A lower bound worked in full for FAlS with F–Al–S at 120°, (4e, 4o)

The model geometry is linear, with these bond lengths in Å: Al–F 1.65; Al–S 2.00. From there the angle F–Al–S is set to 120°. H is the Coulomb Hamiltonian of 4 electrons in the 4 natural orbitals of a ¹A′ CASSCF/cc-pVDZ solution, with 17 inner orbitals (14 a′, 3 a″) kept full.

Orbitals (Cs labels; main atomic weights):
1 (a″): π(Al–S); S 3p 84%, Al 3p 15%
2 (a′): mixed; S 3p 57%, Al 3s 21%
3 (a′): mixed; S 3p 38%, Al 3p 29%, Al 3s 28%
4 (a″): π*(Al–S); Al 3p 61%, S 3p 15%, non-valence 23%

With E_pq = Σ_σ a†_pσ a_qσ, and leaving out the constant energy of the nuclei and inner orbitals, H = Σ h_pq E_pq + ½ Σ (pq|rs)(E_pq E_rs − δ_qr E_ps). The integrals below, rounded to whole millihartrees (mEh), define this finite model, whose lower bounds say nothing about the continuum. Those not related to them by permutation symmetry are zero.
h₁₁ = −1448, h₂₂ = −1422, h₃₃ = −1153, h₄₄ = −983, h₁₄ = −149, h₂₃ = 208
(11|11) = 416, (22|22) = 366, (33|33) = 359, (44|44) = 340, (11|22) = 342, (11|33) = 311, (11|44) = 338, (22|33) = 346, (22|44) = 324, (33|44) = 314
(12|12) = 21, (13|13) = 12, (14|14) = 73, (23|23) = 114, (24|24) = 40, (34|34) = 25
(11|14) = 70, (11|23) = −78, (12|13) = −7, (12|34) = −16, (13|24) = −9, (13|34) = −1, (14|22) = 36, (14|23) = −66, (14|33) = 18, (14|44) = 20, (22|23) = −47, (23|33) = −5, (23|44) = −19, (24|34) = 11

Enclose its lowest singlet energy E by a trial state and a certificate short enough to check.

Energy bounds are rounded outwards (lower ones down, upper ones up), and floors on eigenvalues and the certificate's constant are rounded down. Gaps come from the printed energies.

The determinant Φ with occupations |2200⟩ has E₀ = 2h₁₁ + 2h₂₂ + (11|11) + (22|22) + 4(11|22) − 2(12|12) = −3632. These orthogonal functions have its spin:
E₃₂²Φ/2, with coupling to Φ (23|23) = 114, lies −2h₂₂ + 2h₃₃ − (22|22) + (33|33) − 4(11|22) + 4(11|33) + 2(12|12) − 2(13|13) = 425 above it
E₃₂E₄₁Φ, with squared norm 4 and coupling to Φ −2(13|24) + 4(14|23) = −246
E₄₁²Φ/2, with coupling to Φ (14|14) = 73
E₄₂²Φ/2, with coupling to Φ (24|24) = 40
E₃₁²E₄₂²Φ/4, with coupling to Φ 0
On Φ and these, H − E₀ has the lower triangle [0; 114, 425; −246, −232, 2956; 73, 0, −232, 744; 40, 25, 50, 21, 732; 0, 73, −246, 114, 12, 1265]. The coefficients 1, −0.21, 0.06, −0.08, −0.05, 0.03 give E ≤ −3632 − 49.8878/1.0683 ≤ −3678.69. Full CI, which is numerically exact, gives E ≤ −3681.034, so the correlation energy E₀ − E is 49.034 mEh.

On 4 electrons, H is a sum over pairs of K = (h + h′)/3 + v, where h and h′ act on the pair's two electrons and v is their repulsion. A singlet has on average 3 singlet and 3 triplet pairs. Each costs at least K's lowest eigenvalue for its spin (the D condition). The normalized pair 11 has 2×(−1448)/3 + 416 = −549.3, and 12 has (−1448 − 1422)/3 + 342 ± 21. Here are K's blocks, as rounded lower triangles, each with a floor on its eigenvalues that was proved by exact elimination.
Singlet 11, 14, 22, 23, 33, 44: [−549.3; 28.8, −399.3; 21.0, 0, −582.0; −9.9, −25.0, 31.6, −398.3; 12.0, −1.4, 114.0, 91.0, −409.7; 73.0, −42.0, 40.0, 15.6, 25.0, −315.3] ≥ −642.1
Singlet 12, 13, 24, 34: [−593.7; −15.7, −544.0; −13.7, −82.0, −437.7; −75.0, −32.7, 61.3, −373.0] ≥ −627.5
Triplet 12, 13, 24, 34: [−635.7; −1.7, −568.0; 13.7, 50.0, −517.7; 57.0, 30.7, 39.3, −423.0] ≥ −651.9
Triplet 14, 23: [−545.3; −7.0, −626.3] ≥ −627.0
So E ≥ −3×642.1 − 3×651.9 = −3882.0, a gap of 410% of the correlation energy.

Holes give the Q condition. The full shell has the Fock elements F₁₁ = −1448 + 416 + 2×342 − 21 + 2×311 − 12 + 2×338 − 73 = 844, F₂₂ = −1422 + 366 + 2×342 − 21 + 2×346 − 114 + 2×324 − 40 = 793, F₃₃ = −1153 + 359 + 2×311 − 12 + 2×346 − 114 + 2×314 − 25 = 997, F₄₄ = −983 + 340 + 2×338 − 73 + 2×324 − 40 + 2×314 − 25 = 1171, F₁₄ = 50 and F₂₃ = −42, and the energy tr(h + F) = −1201. Its 4 holes have −F for h and the same repulsion, and form 3 singlet and 3 triplet pairs.
Singlet 11, 14, 22, 23, 33, 44: [−146.7; 75.4, −260.7; 21.0, 0, −162.7; −9.9, −25.0, −46.7, −136.7; 12.0, −1.4, 114.0, 12.7, −305.7; 73.0, 4.7, 40.0, 15.6, 25.0, −440.7] ≥ −464.3
Singlet 12, 13, 24, 34: [−182.7; −71.0, −290.7; 19.3, −82.0, −290.7; −75.0, 0.3, 6.0, −383.7] ≥ −413.6
Triplet 12, 13, 24, 34: [−224.7; −57.0, −314.7; −19.3, 50.0, −370.7; 57.0, −2.3, −16.0, −433.7] ≥ −452.9
Triplet 14, 23: [−406.7; −7.0, −364.7] ≥ −407.9
So E ≥ −1201 − 3×464.3 − 3×452.9 = −3952.6, a gap of 554%.

Subtracting squares first does better. Let γ_pq = ⟨E_pq⟩ and Γ_pq,rs = Σ_στ ⟨a†_pσ a†_qτ a_sτ a_rσ⟩ = Γ_qp,sr = Γ_rs,pq in a real state, so that ⟨H⟩ = Σ h_pq γ_pq + ½ Σ (pr|qs) Γ_pq,rs. ‖B‖² is ⟨B†B⟩ summed over any spin components, P†_pq = a†_p↑a†_q↓ + a†_q↑a†_p↓ (one term if p = q), and σ_pq = a†_p σ a_q with Pauli's matrices.
s₁ = ‖E₂₃ − 0.69E₁₄ + 0.34E₃₂ − 0.23E₄₁‖² = 0.0529γ₁₁ + 0.1156γ₂₂ + γ₃₃ + 0.4761γ₄₄ + 0.529Γ₁₄,₄₁ + 1.1156Γ₂₃,₃₂ + 0.3174Γ₁₁,₄₄ − 0.9292Γ₁₂,₄₃ − 1.5364Γ₁₃,₄₂ + 0.68Γ₂₂,₃₃
s₂ = ‖P†₂₂ + 0.73P†₂₃ + 0.32P†₃₃ + 0.14P†₁₄‖² = 2.2074 − 0.0196γ₁₁ − 1.5329γ₂₂ − 0.6353γ₃₃ − 0.0196γ₄₄ − 1.9272γ₂₃ + 0.0196Γ₁₄,₁₄ + 0.0196Γ₁₄,₄₁ + 0.5Γ₂₂,₂₂ + 0.5329Γ₂₃,₂₃ + 0.5329Γ₂₃,₃₂ + 0.0512Γ₃₃,₃₃ + 0.28Γ₁₄,₂₂ + 0.2044Γ₁₄,₂₃ + 0.2044Γ₁₄,₃₂ + 0.0896Γ₁₄,₃₃ + 1.46Γ₂₂,₂₃ + 0.32Γ₂₂,₃₃ + 0.4672Γ₂₃,₃₃
s₃ = ‖σ₂₂ + 0.83σ₃₃‖² = 3γ₂₂ + 2.0667γ₃₃ − 3Γ₂₂,₂₂ − 1.66Γ₂₃,₂₃ − 3.32Γ₂₃,₃₂ − 2.0667Γ₃₃,₃₃
s₄ = ‖P†₁₁ + 0.57P†₁₄ − 0.17P†₂₃‖² = 1.7076 − 1.3249γ₁₁ − 0.0289γ₂₂ − 0.0289γ₃₃ − 0.3249γ₄₄ − 1.14γ₁₄ + 0.5Γ₁₁,₁₁ + 0.3249Γ₁₄,₁₄ + 0.3249Γ₁₄,₄₁ + 0.0289Γ₂₃,₂₃ + 0.0289Γ₂₃,₃₂ + 1.14Γ₁₁,₁₄ − 0.34Γ₁₁,₂₃ − 0.1938Γ₁₄,₂₃ − 0.1938Γ₁₄,₃₂
s₅ = ‖P†₂₂ + 0.39P†₁₁ + 0.25P†₃₃ + 0.15P†₄₄‖² = 1.2371 − 0.1521γ₁₁ − γ₂₂ − 0.0625γ₃₃ − 0.0225γ₄₄ + 0.07605Γ₁₁,₁₁ + 0.5Γ₂₂,₂₂ + 0.03125Γ₃₃,₃₃ + 0.01125Γ₄₄,₄₄ + 0.39Γ₁₁,₂₂ + 0.0975Γ₁₁,₃₃ + 0.0585Γ₁₁,₄₄ + 0.25Γ₂₂,₃₃ + 0.15Γ₂₂,₄₄ + 0.0375Γ₃₃,₄₄
s₆ = ‖E₁₄ − 0.25E₃₃ − 0.16E₃₂ + 0.12E₄₁‖² = 0.0144γ₁₁ + 0.0256γ₂₂ + 0.0625γ₃₃ + γ₄₄ + 0.08γ₂₃ + 1.0144Γ₁₄,₄₁ + 0.0256Γ₂₃,₃₂ + 0.0625Γ₃₃,₃₃ + 0.24Γ₁₁,₄₄ − 0.32Γ₁₂,₄₃ − 0.0384Γ₁₃,₄₂ − 0.56Γ₁₃,₄₃ + 0.08Γ₂₃,₃₃
s₇ = ‖P†₁₁ − 0.39P†₂₂ + 0.08P†₄₄ − 0.05P†₃₃‖² = 1.161 − γ₁₁ − 0.1521γ₂₂ − 0.0025γ₃₃ − 0.0064γ₄₄ + 0.5Γ₁₁,₁₁ + 0.07605Γ₂₂,₂₂ + 0.00125Γ₃₃,₃₃ + 0.0032Γ₄₄,₄₄ − 0.39Γ₁₁,₂₂ − 0.05Γ₁₁,₃₃ + 0.08Γ₁₁,₄₄ + 0.0195Γ₂₂,₃₃ − 0.0312Γ₂₂,₄₄ − 0.004Γ₃₃,₄₄
s₈ = ‖P†₁₂ − 0.29P†₁₃ + 0.18P†₂₄ − 0.14P†₃₄‖² = 2.2722 − 1.0841γ₁₁ − 1.0324γ₂₂ − 0.1037γ₃₃ − 0.052γ₄₄ − 0.4412γ₁₄ + 0.6304γ₂₃ + Γ₁₂,₁₂ + Γ₁₂,₂₁ + 0.0841Γ₁₃,₁₃ + 0.0841Γ₁₃,₃₁ + 0.0324Γ₂₄,₂₄ + 0.0324Γ₂₄,₄₂ + 0.0196Γ₃₄,₃₄ + 0.0196Γ₃₄,₄₃ − 0.58Γ₁₂,₁₃ + 0.36Γ₁₂,₂₄ − 0.58Γ₁₂,₃₁ − 0.28Γ₁₂,₃₄ + 0.36Γ₁₂,₄₂ − 0.28Γ₁₂,₄₃ − 0.1044Γ₁₃,₂₄ + 0.0812Γ₁₃,₃₄ − 0.1044Γ₁₃,₄₂ + 0.0812Γ₁₃,₄₃ − 0.0504Γ₂₄,₃₄ − 0.0504Γ₂₄,₄₃
s₉ = ‖E₂₄ − 0.39E₁₃ − 0.25E₃₄ + 0.1E₄₂‖² = 0.01γ₂₂ + 0.1521γ₃₃ + 1.0625γ₄₄ + 0.1521Γ₁₃,₃₁ + 1.01Γ₂₄,₄₂ + 0.0625Γ₃₄,₄₃ − 0.078Γ₁₂,₃₄ − 0.78Γ₁₄,₃₂ + 0.195Γ₁₄,₃₃ + 0.2Γ₂₂,₄₄ − 0.05Γ₂₃,₄₄ − 0.5Γ₂₄,₄₃
s₁₀ = ‖E₁₃ + 0.35E₂₄ − 0.13E₃₄ + 0.05E₄₂‖² = 0.0025γ₂₂ + γ₃₃ + 0.1394γ₄₄ + Γ₁₃,₃₁ + 0.125Γ₂₄,₄₂ + 0.0169Γ₃₄,₄₃ + 0.1Γ₁₂,₃₄ + 0.7Γ₁₄,₃₂ − 0.26Γ₁₄,₃₃ + 0.035Γ₂₂,₄₄ − 0.013Γ₂₃,₄₄ − 0.091Γ₂₄,₄₃

In ⟨H⟩ − 98.6s₁ − 17s₂ − 11.6s₃ − 62.6s₄ − 82.5s₅ − 68s₆ − 36s₇ − 24s₈ − 42s₉ − 14s₁₀, these coefficients change:
constant: −2.2074×17 − 1.7076×62.6 − 1.2371×82.5 − 1.161×36 − 2.2722×24 ≥ −342.82
γ₁₁: −1448 − 0.0529×98.6 + 0.0196×17 + 1.3249×62.6 + 0.1521×82.5 − 0.0144×68 + 36 + 1.0841×24 ≈ −1296.36
γ₂₂: −1422 − 0.1156×98.6 + 1.5329×17 − 3×11.6 + 0.0289×62.6 + 82.5 − 0.0256×68 + 0.1521×36 + 1.0324×24 − 0.01×42 − 0.0025×14 ≈ −1329.77
γ₃₃: −1153 − 98.6 + 0.6353×17 − 2.0667×11.6 + 0.0289×62.6 + 0.0625×82.5 − 0.0625×68 + 0.0025×36 + 0.1037×24 − 0.1521×42 − 14 ≈ −1279.87
γ₄₄: −983 − 0.4761×98.6 + 0.0196×17 + 0.3249×62.6 + 0.0225×82.5 − 68 + 0.0064×36 + 0.052×24 − 1.0625×42 − 0.1394×14 ≈ −1120.51
γ₁₄: −298 + 1.14×62.6 + 0.4412×24 ≈ −216.05
γ₂₃: 416 + 1.9272×17 − 0.08×68 − 0.6304×24 ≈ 428.19
Γ₁₁,₁₁: 208 − 0.5×62.6 − 0.07605×82.5 − 0.5×36 ≈ 152.43
Γ₁₂,₁₂: 342 − 24 = 318
Γ₁₂,₂₁: 21 − 24 = −3
Γ₁₃,₁₃: 311 − 0.0841×24 ≈ 308.98
Γ₁₃,₃₁: 12 − 0.0841×24 − 0.1521×42 − 14 ≈ −10.41
Γ₁₄,₁₄: 338 − 0.0196×17 − 0.3249×62.6 ≈ 317.33
Γ₁₄,₄₁: 73 − 0.529×98.6 − 0.0196×17 − 0.3249×62.6 − 1.0144×68 ≈ −68.81
Γ₂₂,₂₂: 183 − 0.5×17 + 3×11.6 − 0.5×82.5 − 0.07605×36 ≈ 165.31
Γ₂₃,₂₃: 346 − 0.5329×17 + 1.66×11.6 − 0.0289×62.6 ≈ 354.39
Γ₂₃,₃₂: 114 − 1.1156×98.6 − 0.5329×17 + 3.32×11.6 − 0.0289×62.6 − 0.0256×68 ≈ 29.9
Γ₂₄,₂₄: 324 − 0.0324×24 ≈ 323.22
Γ₂₄,₄₂: 40 − 0.0324×24 − 1.01×42 − 0.125×14 ≈ −4.95
Γ₃₃,₃₃: 179.5 − 0.0512×17 + 2.0667×11.6 − 0.03125×82.5 − 0.0625×68 − 0.00125×36 ≈ 195.73
Γ₃₄,₃₄: 314 − 0.0196×24 ≈ 313.53
Γ₃₄,₄₃: 25 − 0.0196×24 − 0.0625×42 − 0.0169×14 ≈ 21.67
Γ₄₄,₄₄: 170 − 0.01125×82.5 − 0.0032×36 ≈ 168.96
Γ₁₁,₁₄: 140 − 1.14×62.6 ≈ 68.64
Γ₁₁,₂₂: 21 − 0.39×82.5 + 0.39×36 ≈ 2.87
Γ₁₁,₂₃: −14 + 0.34×62.6 ≈ 7.28
Γ₁₁,₃₃: 12 − 0.0975×82.5 + 0.05×36 ≈ 5.76
Γ₁₁,₄₄: 73 − 0.3174×98.6 − 0.0585×82.5 − 0.24×68 − 0.08×36 ≈ 17.68
Γ₁₂,₁₃: −156 + 0.58×24 = −142.08
Γ₁₂,₂₄: −0.36×24 = −8.64
Γ₁₂,₃₁: −14 + 0.58×24 = −0.08
Γ₁₂,₃₄: −18 + 0.28×24 + 0.078×42 − 0.1×14 ≈ −9.4
Γ₁₂,₄₂: 72 − 0.36×24 = 63.36
Γ₁₂,₄₃: −132 + 0.9292×98.6 + 0.32×68 + 0.28×24 ≈ −11.9
Γ₁₃,₂₄: −32 + 0.1044×24 ≈ −29.49
Γ₁₃,₃₄: −2 − 0.0812×24 ≈ −3.95
Γ₁₃,₄₂: −132 + 1.5364×98.6 + 0.0384×68 + 0.1044×24 ≈ 24.61
Γ₁₃,₄₃: 36 + 0.56×68 − 0.0812×24 ≈ 72.13
Γ₁₄,₂₂: −0.28×17 = −4.76
Γ₁₄,₂₃: −32 − 0.2044×17 + 0.1938×62.6 ≈ −23.34
Γ₁₄,₃₂: −18 − 0.2044×17 + 0.1938×62.6 + 0.78×42 − 0.7×14 ≈ 13.62
Γ₁₄,₃₃: −2 − 0.0896×17 − 0.195×42 + 0.26×14 ≈ −8.07
Γ₂₂,₂₃: −94 − 1.46×17 = −118.82
Γ₂₂,₃₃: 114 − 0.68×98.6 − 0.32×17 − 0.25×82.5 − 0.0195×36 ≈ 20.19
Γ₂₂,₄₄: 40 − 0.15×82.5 + 0.0312×36 − 0.2×42 − 0.035×14 ≈ 19.86
Γ₂₃,₃₃: −10 − 0.4672×17 − 0.08×68 ≈ −23.38
Γ₂₃,₄₄: 22 + 0.05×42 + 0.013×14 ≈ 24.28
Γ₂₄,₃₄: −38 + 0.0504×24 ≈ −36.79
Γ₂₄,₄₃: 22 + 0.0504×24 + 0.5×42 + 0.091×14 ≈ 45.48
Γ₃₃,₄₄: 25 − 0.0375×82.5 + 0.004×36 ≈ 22.05
Sharing each, unrounded, among its equal moments gives new integrals, and a new K.
Singlet 11, 14, 22, 23, 33, 44: [−559.39; −2.39, −557.11; 2.87, −3.37, −555.89; 5.15, −4.86, 16.91, −485.59; 5.76, −5.71, 20.19, 84.39, −461.78; 17.68, −22.64, 19.86, 17.17, 22.05, −409.10] ≥ −561.69
Singlet 12, 13, 24, 34: [−560.38; 0.29, −560.17; −8.65, −2.44, −498.49; −10.65, −1.92, 75.71, −464.93] ≥ −561.58
Triplet 12, 13, 24, 34: [−554.38; 0.37, −539.35; 0.01, −27.05, −488.59; 1.25, −2.03, 30.23, −508.27] ≥ −554.43
Triplet 14, 23: [−419.48; −18.48, −545.40] ≥ −548.06
So E ≥ −342.82 − 3×561.69 − 3×554.43 = −3691.18, a gap of 21%, and with the short trial state −3691.18 ≤ E ≤ −3678.69.

What each square buys, with the weights optimized afresh each time:
square | E ≥ with those up to it | E ≥ with all but it
s₁ | −3779.4 | −3793.6
s₂ | −3769.6 | −3703.7
s₃ | −3766.8 | −3744.6
s₄ | −3738.0 | −3714.1
s₅ | −3710.8 | −3734.7
s₆ | −3706.7 | −3701.0
s₇ | −3704.8 | −3705.4
s₈ | −3694.4 | −3704.8
s₉ | −3692.4 | −3694.4
s₁₀ | −3690.9 | −3692.4

A semidefinite program over all squares of aa, a†a† and a†a (DQG) certifies −3682.974 (a gap of 4.0%, in 0.02 s). Adding T1 and T2′, the sums of two squares of cubic operators whose three-electron terms cancel, gives −3681.066 (a gap of 0.065%, in 0.05 s).